Moment bounds for a ligand-centred triangle of three spin-1/2 ions, with a hole

The cluster has five orbitals and six electrons, with model parameters in eV:
- ions A, B and C: orbital d₁ at ε = −1; U = 3
- ligand L: orbitals x and y at ε = −8; U = 4, J = 0.8
Each atom has Σ εᵢnᵢ + U Σ nᵢ↑nᵢ↓, plus Kanamori's (U − 5J/2)nᵢnⱼ − 2J Sᵢ·Sⱼ + J(c†ᵢ↑c†ᵢ↓cⱼ↓cⱼ↑ + h.c.) for each pair of its orbitals. The hopping −t Σσ (c†ᵢσ cⱼσ + h.c.) has t = 0.6 for A(d₁)–L(x); t = −0.3 for B(d₁)–L(x) and C(d₁)–L(x); t = 0.52 for B(d₁)–L(y); t = −0.52 for C(d₁)–L(y).

E(S) is this finite model's lowest energy with total spin S, measured from −19 eV, the rounded minimum without hopping. Do high-degree operators on single atoms or bilinears between atoms give the better lower bound?

Bounds are rounded outwards (lower ones down, upper ones up). Gaps and percentages come from the printed numbers.

Writing n(s) for n electrons with spin s, the interacting atoms have these lowest energies at and near their fillings:
- A, B and C: 0(0) at 0; 1(1/2) at −1; 2(0) at 1
- L: 1(1/2) at −8; 2(0) at −12.8; 2(1) at −14.4; 3(1/2) at −16; 4(0) at −16

Without hopping, a lowest state has 1(1/2) on A, 1(1/2) on B, 1(1/2) on C and 3(1/2) on L, at −1 − 1 − 1 − 16. With it, numerical eigenvectors give E(0) ≤ −0.9761, E(1) ≤ −0.8483 and E(2) ≤ −0.1444. For certified lower bounds we minimize ⟨H⟩ over symmetric moments that make ⟨X†Y⟩ positive semidefinite for X and Y in one list for the whole cluster, in a state annihilated by Σnᵢ − 6, by the total Sᶻ − S and S⁺, and by operators that lead to an impossible sector. The list always has 1, c, c† and the bilinears within each atom.

One route adds the bilinears between atoms, which gives the D, Q and G conditions. The other makes each interacting atom's density matrix positive, and adds the spin-½ parts of its cubic operators c†cc and quintic ones c†c†ccc, with adjoints, in which just one orbital, a hopping one, appears an odd number of times. For example, with L's orbitals numbered in order, the commutator of c₁↑ with that atom's energy is −8c₁↑ + 4n₁↓c₁↑ + 1.6n₂↑c₁↑ + 2.4n₂↓c₁↑ − 0.8S⁻₂c₁↓ + 0.8c†₁↓c₂↓c₂↑. Spin dressing adds Sᶻc↑ + S⁻c↓, with an ion's spin and another atom's hopping electron.

constraints | moments for each S | seconds | E(0) ≥ | E(1) ≥ | E(2) ≥ | gap/|E(0)|
atomic density matrices | 65, 130, 130 | 0.2 | −2.547 | −2.080 | −0.1445 | 161%
those + cubic | 128, 256, 256 | 0.4 | −1.302 | −1.093 | −0.1445 | 33%
those + cubic + quintic | 176, 352, 352 | 0.6 | −1.236 | −1.078 | −0.1445 | 27%
DQG | 190, 465, 465 | 0.7 | −1.0163 | −0.8507 | −0.1445 | 4.1%
DQG + atomic density matrices | 194, 472, 472 | 1.9 | −1.0163 | −0.8507 | −0.1445 | 4.1%
both routes | 269, 622, 622 | 2.7 | −1.0163 | −0.8507 | −0.1445 | 4.1%
both + spin dressing | 461, 1045, 1045 | 8.8 | −1.0011 | −0.8507 | −0.1445 | 2.6%

For the singlet, which hopping takes down to −0.976 eV, the atomic route leaves 6.5 times the gap that DQG does. The trial states put the triplet 127.8 meV above the singlet, and the table proves at least 125.4 meV. These are some uncertified optimal moments for S = 0, each rounded on its own, where a hop is Σσ (c†c + h.c.).

mean of | first row | with cubic | DQG | last row | trial state, symmetrized
electrons in A(d₁) | 1.000 | 0.953 | 0.942 | 0.937 | 0.933
electrons in B(d₁) | 1.000 | 0.953 | 0.942 | 0.936 | 0.933
electrons in C(d₁) | 1.000 | 0.953 | 0.942 | 0.936 | 0.933
electrons in L(x) | 1.500 | 1.571 | 1.588 | 1.596 | 1.601
electrons in L(y) | 1.500 | 1.571 | 1.587 | 1.595 | 1.600
spin squared on A | 0.750 | 0.662 | 0.657 | 0.654 | 0.658
spin squared on B | 0.750 | 0.662 | 0.657 | 0.654 | 0.658
spin squared on C | 0.750 | 0.662 | 0.657 | 0.654 | 0.658
hop A(d₁)–L(x) | 1.414 | 1.043 | 0.885 | 0.885 | 0.867
hop B(d₁)–L(x) | −0.707 | −0.521 | −0.443 | −0.443 | −0.434
hop B(d₁)–L(y) | 1.225 | 0.904 | 0.768 | 0.768 | 0.752
hop C(d₁)–L(x) | −0.707 | −0.521 | −0.443 | −0.443 | −0.434
spin product of A and B | −0.241 | −0.234 | −0.225 | −0.228 | −0.232

Scaling every hopping changes the comparison as follows, leaving out S = 2 (within 1 meV throughout).

S | factor | E(S) ≤ | with cubic | gap | DQG | gap
0 | 0.25 | −0.0843 | −0.1230 | 46% | −0.0906 | 7.5%
0 | 0.5 | −0.3039 | −0.437 | 44% | −0.3226 | 6.2%
0 | 2 | −2.8301 | −3.330 | 18% | −2.8835 | 1.9%
0 | 4 | −7.5399 | −7.968 | 5.7% | −7.5685 | 0.38%
1 | 0.25 | −0.071549 | −0.1023 | 43% | −0.071588 | 0.055%
1 | 0.5 | −0.26126 | −0.371 | 42% | −0.26165 | 0.15%
1 | 2 | −2.4201 | −2.788 | 15% | −2.4272 | 0.29%
1 | 4 | −6.1872 | −6.569 | 6.2% | −6.1962 | 0.15%